Intermediate Hamiltonians for the exponential-cosine screened Coulomb potential

In the continuum in three dimensions, H = −½∇² + V(r) in atomic units, with V(r) = −e^(−0.25r) cos(0.25r)/r. Bound the lowest level E with ℓ = 0, by splitting off a solvable Coulomb Hamiltonian H₀ and projecting the rest on N functions. Errors, in brackets, are relative to the binding energy.

Bounds are rounded outwards (lower ones down, upper ones up), and the Sturmians' κ and Z in the safe direction. Errors come from the printed numbers.

Write H = H₀ + W with W > 0. By Cauchy–Schwarz, W ≥ Σ|i⟩(B⁻¹)ᵢⱼ⟨j| for any N functions, where Bᵢⱼ = ⟨i|1/W|j⟩. Bazley takes H₀'s lowest eigenstates, so the levels are bounded below by those of an N×N matrix, but capped at the first level of H₀ that is left out. Ritz's upper bound uses ⟨i|W|j⟩ in place of B⁻¹. Integrals and eigenvalues are enclosed in interval arithmetic, and errors are measured from the middle of a validated node count's interval. The tables give that matrix's lowest eigenvalue, the cap, and the resulting bounds.

For ℓ = 0, −0.261768086 < E < −0.261768085. The base potential −1/r leaves W = 1/r − cos(0.25r)e^(−0.25r)/r. H₀'s levels begin −0.5, −1/8 and −1/18, and its first two reduced radial functions are r e^(−r) and (1 − r/2)r e^(−r/2). In the first, ⟨1/W⟩ ≈ 4.20283, whose inverse 0.237935 replaces ⟨W⟩ = 401/1681 ≈ 0.238548. For N = 2, with normalized functions, B ≈ [[4.202825, −0.1790529], [−0.1790529, 6.364217]] and B⁻¹ ≈ [[0.238221, 0.00670218], [0.00670218, 0.157317]].
N | matrix's lowest | cap | lower | Ritz
1 | −0.262065 | −1/8 | −0.26207 (0.12%) | −0.26145 (0.12%)
2 | −0.261932 | −1/18 | −0.26194 (0.066%) | −0.261674 (0.036%)
3 | −0.261908 | −1/32 | −0.26191 (0.054%) | −0.261700 (0.026%)
4 | −0.261899 | −0.02 | −0.26190 (0.050%) | −0.261708 (0.023%)
6 | −0.261893 | −1/98 | −0.26190 (0.050%) | −0.261714 (0.021%)

Bound Coulomb states are not complete, but the Sturmians Sₙ, which are r e^(−κr) times Laguerre polynomials orthonormal in the weight 1/r, are. With a base −Z/r, they make H₀ + ½κ² diagonal, with entries κ(n + 1) − Z for n = 0, 1, …. Projecting W on Sₙ/r then proves E ≥ −½κ² if that diagonal plus B⁻¹ is positive, and no omitted entry is negative. Any Z ≥ 1 keeps W positive, and Z is taken about as large as the omitted entries allow. The Ritz column uses its own κ, at which −½κ² is its result. For N = 1, κ = 0.7283 and Z = 1.45 give the entries −0.7217 and 0.0066, and B⁻¹ ≈ 0.7217026 lifts the first to 2.6×10⁻⁶. For N = 2, κ = 0.72394 and Z = 2.1 give the entries −1.37606, −0.65212 and 0.07182. Then B ≈ [[0.7178069, 0.08940490], [0.08940490, 0.6358338]], and the sum [[0.0419058, −0.199381], [−0.199381, 0.948653]] has determinant 1.3×10⁻⁶.
N | κ | Z | lower | Sturmian Ritz | time
1 | 0.7283 | 1.45 | −0.2653 (1.3%) | −0.211 (19%) | 40 ms
2 | 0.72394 | 2.1 | −0.26205 (0.11%) | −0.2581 (1.4%) | 0.1 s
3 | 0.723577 | 2.8 | −0.261782 (0.0053%) | −0.26152 (0.095%) | 0.2 s
4 | 0.7235582 | 3.6 | −0.26176824 (0.000059%) | −0.261755 (0.0050%) | 0.3 s
From below, three Sturmians beat the best result with six bound states.